Freezing one spin at a time: a lower bound for a seven-site cluster with 10 bonds in the attractive Hubbard model

The seven sites have one orbital each, and the 10 bonds are 1–2–3–4–5–6, 1–6, 1–7, 2–5, 3–6 and 4–7. The Hamiltonian is H = −t Σ hᵢⱼ + U Σ nᵢ↑nᵢ↓, where hᵢⱼ = Σσ (c†ᵢσ cⱼσ + h.c.) hops along a bond. Here t = −1 and U = −2, so energies are in units of |t|.

We bound E₀, the lowest energy of this finite lattice model with six electrons, from below using only 7×7 matrices.

Bounds are rounded outwards (lower ones down, upper ones up), unless marked “about”. Gaps and percentages come from the printed numbers.

The one-electron levels are −2.732, −1.709, 0 (twice), 0.732, 0.806 and 2.903, so six free electrons leave an open shell, with two in the two orbitals at 0. Minimizing the one-body part and the interaction separately gives about −14.88. From above, the best determinant found gives −12.085 and a Lanczos vector of spin 0 over 1225 determinants gives E₀ ≤ −12.392, a correlation energy of 0.307.

Every multiplet has a state with three electrons of each spin. Write H = H↑ + H↓, where H↑ has the up spins' one-body terms and half of the interaction. The down electrons don't move in H↑ (a Falicov–Kimball model), so its minimum is found by freezing them on three sites, lowering those by 1, and filling the lowest three levels. H↓ has the same minimum. There are 35 patterns, in 10 symmetry classes, and all were bounded in interval arithmetic in <0.01 s. A bond is cut if just one of its ends holds a frozen electron.

frozen on | equivalent patterns | bonds cut | moving electrons there | energy ≥
{1, 3, 5} | 2 | 9 | 2.10 | −6.3963
{3, 5, 7} | 2 | 8 | 2.08 | −6.3838
{3, 4, 5} | 2 | 5 | 1.99 | −6.3441
{2, 3, 5} | 4 | 5 | 1.84 | −6.1859
{1, 2, 4} | 4 | 7 | 1.97 | −6.1528
{1, 3, 7} | 4 | 6 | 1.92 | −6.1273
{1, 2, 7} | 4 | 4 | 1.79 | −6.0826
{2, 3, 7} | 4 | 6 | 1.93 | −6.0639
{1, 2, 3} | 8 | 5 | 1.82 | −6.0152
{1, 4, 7} | 1 | 4 | not unique | −5.6458

With {1, 3, 5} frozen, the filled levels are −3.279, −2.117 and −1, and the next is 0.000. No pattern cuts more than its nine bonds. Before rounding, the filled levels add up to the table's first energy, so E₀ ≥ 2×(−6.3963) = −12.7926. That closes 84% of the distance from −14.88 to the upper bound and leaves 130% of the correlation energy.

Nothing yet makes the frozen and the moving electrons share one density, as the two spins do at Sᶻ = 0 in any multiplet. Adding Σ wᵢ(nᵢ↑ − nᵢ↓) to H↑ and subtracting it from H↓ leaves H unchanged, and keeps the halves mirror images. A moving electron now pays wᵢ and a frozen one −wᵢ. The table gives mean densities per spin and site for the pattern above, each rounded on its own, and tuned values of w, with w₁ = 0.

equivalent sites | frozen | moving | trial state | w
1, 4 | 1/2 | 0.42 | 0.37 | 0
2, 3, 5, 6 | 1/2 | 0.47 | 0.47 | −0.31
7 | 0 | 0.27 | 0.38 | 0.02

lowest patterns now | bonds cut | filled levels' sum ≥ | Σw over the pattern | energy ≥
{1, 3, 5} | 9 | −6.9860 | −0.62 | −6.3660
{1, 3, 7} | 6 | −6.6557 | −0.29 | −6.3657
{1, 2, 4} | 7 | −6.6754 | −0.31 | −6.3654
{3, 5, 7} | 8 | −6.9643 | −0.6 | −6.3643
{1, 2, 7} | 4 | −6.6290 | −0.29 | −6.3390
{3, 4, 5} | 5 | −6.9307 | −0.62 | −6.3107

So E₀ ≥ 2×(−6.3660) = −12.7320, and the gap shrinks by 15%, to 111% of the correlation energy. For other U and electron numbers N the same steps give:

U | N | a lowest pattern at w = 0 | bonds cut | E₀ ≥ | with tuned w | E₀ ≤ (determinant)
−4 | 6 | {1, 3, 5} | 9 | −17.292 | −17.213 | −15.849
0.5 | 6 | {3, 5, 7} | 8 | −8.495 | −8.487 | −8.363
2 | 6 | {3, 5, 7} | 8 | −7.500 | −7.462 | −6.881
4 | 6 | {3, 5, 7} | 8 | −6.504 | −6.445 | −5.182
8 | 6 | {3, 5, 7} | 8 | −5.266 | −5.204 | −3.438
16 | 6 | {1, 2, 7} | 4 | −4.591 | −4.413 | −2.966
−2 | 2 | {2} | 3 | −5.985 | −5.949 | −5.823
−2 | 4 | {1, 4} | 6 | −10.647 | −10.418 | −10.130
−2 | 8 | {2, 3, 5, 6} | 4 | −14.751 | −14.311 | −13.921
−2 | 10 | {2, 3, 5, 6, 7} | 6 | −15.596 | −15.470 | −14.992
−2 | 12 | {1, 2, 3, 4, 5, 7} | 3 | −16.249 | −16.220 | −16.112